Ising network of six spins with a staggered mode

With Pauli matrices X, Y, Z, and no cut-off on the quanta, whose energy is the unit,
H = h + a†a + gV(a + a†), g = 0.3,
h = 0.5(X₁ + X₂ + X₃ + X₄ + X₅ + X₆) + 0.25(Z₁Z₂ + Z₁Z₆ + Z₂Z₃ + Z₂Z₅ + Z₃Z₄ + Z₃Z₆ + Z₄Z₅ + Z₅Z₆),
V = Z₁ − Z₂ + Z₃ − Z₄ + Z₅ − Z₆.
Enclose the lowest energy E.

Bounds are rounded outwards (lower ones down, upper ones up). Gaps come from the printed numbers.

h has the lowest level −3.314. With |A|² = A†A, dropping |a + gV|² leaves h − 0.09V² ≥ −5.733, where
V² = 6 − 2(Z₁Z₂ − Z₁Z₃ + Z₁Z₄ − Z₁Z₅ + Z₁Z₆ + Z₂Z₃ − Z₂Z₄ + Z₂Z₅ − Z₂Z₆ + Z₃Z₄ − Z₃Z₅ + Z₃Z₆ + Z₄Z₅ − Z₄Z₆ + Z₅Z₆).
The bound ignores the commutators
C = [h, V] = −i(Y₁ − Y₂ + Y₃ − Y₄ + Y₅ − Y₆),
D = [V, C] = −2(X₁ + X₂ + X₃ + X₄ + X₅ + X₆),
C†C = 6 − 2(Y₁Y₂ − Y₁Y₃ + Y₁Y₄ − Y₁Y₅ + Y₁Y₆ + Y₂Y₃ − Y₂Y₄ + Y₂Y₅ − Y₂Y₆ + Y₃Y₄ − Y₃Y₅ + Y₃Y₆ + Y₄Y₅ − Y₄Y₆ + Y₅Y₆).

Eigenstates have ⟨[H, Va]⟩ = ⟨(C − V)a − gV²⟩ = 0. Adding cg times this and its adjoint turns the square into |a + g(1 − c)V − gcC|², and leaves h − g²[(1 + c²)V² − c(1 − c)D + c²C†C]. Its lowest level, a lower bound on E for any c, is at least −5.727 at c = 0.02, −5.725 at 0.03, −5.724 at 0.05, −5.735 at 0.1 and −5.765 at 0.15 (near the best of eleven values tried, 20 ms in all). For c = 0.05 the operator is
h − 0.090225V² + 0.004275D − 0.000225C†C = −0.5427 + 0.49145(X₁ + X₂ + X₃ + X₄ + X₅ + X₆) + 0.00045(Y₁Y₂ − Y₁Y₃ + Y₁Y₄ − Y₁Y₅ + Y₁Y₆ + Y₂Y₃ − Y₂Y₄ + Y₂Y₅ − Y₂Y₆ + Y₃Y₄ − Y₃Y₅ + Y₃Y₆ + Y₄Y₅ − Y₄Y₆ + Y₅Y₆) + 0.43045(Z₁Z₂ + Z₁Z₆ + Z₂Z₃ + Z₂Z₅ + Z₃Z₄ + Z₃Z₆ + Z₄Z₅ + Z₅Z₆) − 0.18045(Z₁Z₃ − Z₁Z₄ + Z₁Z₅ + Z₂Z₄ + Z₂Z₆ + Z₃Z₅ + Z₄Z₆).

The adiabatic bound works with the coordinate q = (a + a†)/2 instead. The zero-point energy of an oscillator of frequency κ gives a†a ≥ (1 − κ²)q² − (1 − κ)/2, and what is left can be minimized at each q. The lowest level of h + 0.6qV is concave in q, so it lies above its chords, and its slope is at most 3.6 in size. At q = 0, ±0.4, …, ±2.4 it is at least −3.315, −4.272, −5.53, −6.857, −8.218, −9.599, −10.994. With κ = 0.1 the worst piece is −2.694 − 3.4525q + 0.99q² − 0.45, at q ≈ 1.744, so E ≥ −6.155. A finer and wider grid gives −6.152 at κ = 0.1, and a coherent state at q = 1.7 gives E ≤ −5.671.

Ritz gives −4.182 with 1 quantum, −4.766 with 2, −5.374 with 4, −5.668 with 8 and −5.6834038 with 16. From below, E ≥ x if every 64×64 pivot Fₙ = h + n − x − (n + 1)g²VFₙ₊₁⁻¹V is positive, where a completed square shows Fₙ ≥ n/2 for large n. With that and Ritz at 29 quanta, E is in [−5.6834042, −5.6834041] (0.1 s). Relative to the shift from h's level (≈ 2.37) the gaps are 2.1% (square), 1.7% (commutator) and 20% (adiabatic).

uncertified means | h | V² | D | C†C
lowest level at c = 0 | −2.80 | 32.61 | 4.07 | 5.02
at c = 0.05 | −2.78 | 32.75 | 3.98 | 5.07
Ritz state, with ⟨a†a⟩ ≈ 2.9 | −2.71 | 33.30 | 3.56 | 5.85

As g varies, with the lower bounds on the left:
g | square | commutator (c) | adiabatic (κ) | E | coherent state
0.075 | −3.410 | −3.405 (0.15) | −3.537 (0.7) | [−3.389, −3.388] | −3.316
0.15 | −3.756 | −3.746 (0.1) | −4.038 (0.35) | [−3.695, −3.694] | −3.634
0.225 | −4.504 | −4.494 (0.05) | −4.879 (0.15) | [−4.440, −4.439] | −4.418
0.3 | −5.733 | −5.724 (0.05) | −6.152 (0.1) | [−5.684, −5.683] | −5.671
0.45 | −9.571 | −9.565 (0.03) | −10.026 (0.05) | [−9.538, −9.537] | −9.531
0.6 | −15.137 | −15.133 (0.02) | −15.611 (0) | [−15.113, −15.112] | −15.103